Stability against breakup of a biexciton with hole masses 5 and 1 and electron mass 1 in a plane

Four point charges move in a continuous plane, with H = Σ pᵢ²/2mᵢ + Σᵢ<ⱼ qᵢqⱼ/rᵢⱼ and ħ = 1. Particles 1 to 4 have charges +1, +1, −1, −1 and masses 5, 1, 1, 1. E is the bottom of the spectrum, at zero total momentum, with identical particles symmetric in space. Labels such as 13 name groups of particles. Is there a bound state, and by how much?

All bounds are rounded outwards (lower ones down, upper ones up), with T and the required −V rounded up. Percentages come from the printed numbers and, except the first trial function's, are rounded down.

By the HVZ theorem the continuum starts at the lowest breakup into two fragments. A trial energy proves binding only against lower bounds on those. A fragment with no attraction counts as 0, and a pair with attraction −g/r and ν = 1/mᵢ + 1/mⱼ has −2g²/ν. Triples are bounded below by a verified local energy (Barta) or by their pairs. Upper bounds come from Gaussians or from their own breakups. Rounded outwards:
13, 14: g = 1, ν = 1.2, energy [−1.66667, −1.66666]
23, 24: g = 1, ν = 2, energy −1
123, 124: [−1.68822, −1.67825], at least 0.69% below its pair 13
134: [−1.86992, −1.85734], at least 11% below its pair 13
234: [−1.12963, −1.12158], at least 12% below its pair 23

The breakups, up to symmetry, are:
fragments | their charges | energy
13 + 24 | 0, 0 | [−2.66667, −2.66666]
134 + 2 | −1, +1 | [−1.86992, −1.85734]
123 + 4 | +1, −1 | [−1.68822, −1.67825]
234 + 1 | −1, +1 | [−1.12963, −1.12158]
12 + 34 | +2, −2 | 0
The lowest is 13 + 24.

A first trial function is exp(−Σ aᵢⱼrᵢⱼ²), with a₁₃ = a₁₄ = 0.49, a₂₃ = a₂₄ = 0.16 and the rest zero. Its kinetic energy is Σaν ≈ (2 × 0.49 × 1.2 + 2 × 0.16 × 2) ≈ 1.816. Each ⟨1/r⟩ is √(2π/Ω), where Ω is the pair's resistance in a network of conductances aᵢⱼ: Ω₁₂ = 4.145, Ω₁₃ = Ω₁₄ = 1.790, Ω₂₃ = Ω₂₄ = 3.894, Ω₃₄ = 3.077. The potential energy is 1.231 − 2 × 1.874 − 2 × 1.270 + 1.429 ≈ −3.628. The total, about −1.812, is 32% short of −2.66667.

Sums of such Gaussians, symmetrized and with every aᵢⱼ locally optimized as a random search adds terms, under a growing cap on their widths, give in ball arithmetic the upper bounds U. Margins are relative, and rounded down.
Gaussians | U | margin below −2.66667 | seconds
1 | −2.185 | −18.1% | 0.02
3 | −2.665 | −0.0627% | 0.06
8 | −2.870 | 7.62% | 0.2
20 | −2.93044 | 9.89% | 0.6
60 | −2.94355 | 10.3% | 1.7
200 | −2.94468 | 10.4% | 8.6

U first passes −2.66667 with eight Gaussians. The system is bound, by at least 0.278. A separate splitting of H into triples gives E ≥ −3.4646, so the binding energy is at most 0.798.

In the last trial state (⟨1/r⟩ is rounded so as to raise the energy, and ⟨r⟩ is uncertified):
pairs | qᵢqⱼ | ⟨1/r⟩ | ⟨r⟩ | ⟨r⟩ of the pair alone
12 | +1 | 1.1387 | 1.33 | –
13, 14 | −1 | 2.4710 | 0.895 | 0.600
23, 24 | −1 | 1.6361 | 1.19 | 1.00
34 | +1 | 1.1865 | 1.34 | –
Its potential energy is thus V ≤ −5.8890, and its kinetic energy is found to be T ≤ 1.6280/m₁ + 0.57835/m₂ + 1.0204/m₃ + 1.0204/m₄. For other masses the same state, best dilated, gives E ≤ −V²/(4T). That proves binding if it's below each breakup whose fragments don't have opposite charges, since a 1/r tail binds any that do. For example:
change | T | E ≤ | those breakups ≥ | verdict
m₁ × 0.8 | 3.0262 | −2.8650 | −2.6000 (13 + 24) | bound
m₁ × 1.25 | 2.8797 | −3.0107 | −2.7242 (13 + 24) | bound
m₂ × 0.8 | 3.0894 | −2.8063 | −2.5556 (13 + 24) | bound
m₂ × 1.25 | 2.8291 | −3.0646 | −2.7778 (13 + 24) | bound
m₃ × 0.8 | 3.1999 | −2.7094 | −2.5556 (14 + 23) | bound
m₃ × 1.25 | 2.7407 | −3.1634 | −3.0000 (13 + 24) | bound
m₃ and m₄ × 0.8 | 3.4550 | −2.5094 | −2.2682 (13 + 24) | bound
m₃ and m₄ × 1.25 | 2.5366 | −3.4179 | −3.1112 (13 + 24) | bound
At the original masses it's enough that −V ≥ 5.6046 > √(4 × 2.9448 × 2.66667). The repulsions add up to at most 2.326 and can only raise thresholds, so they could all be 12% stronger.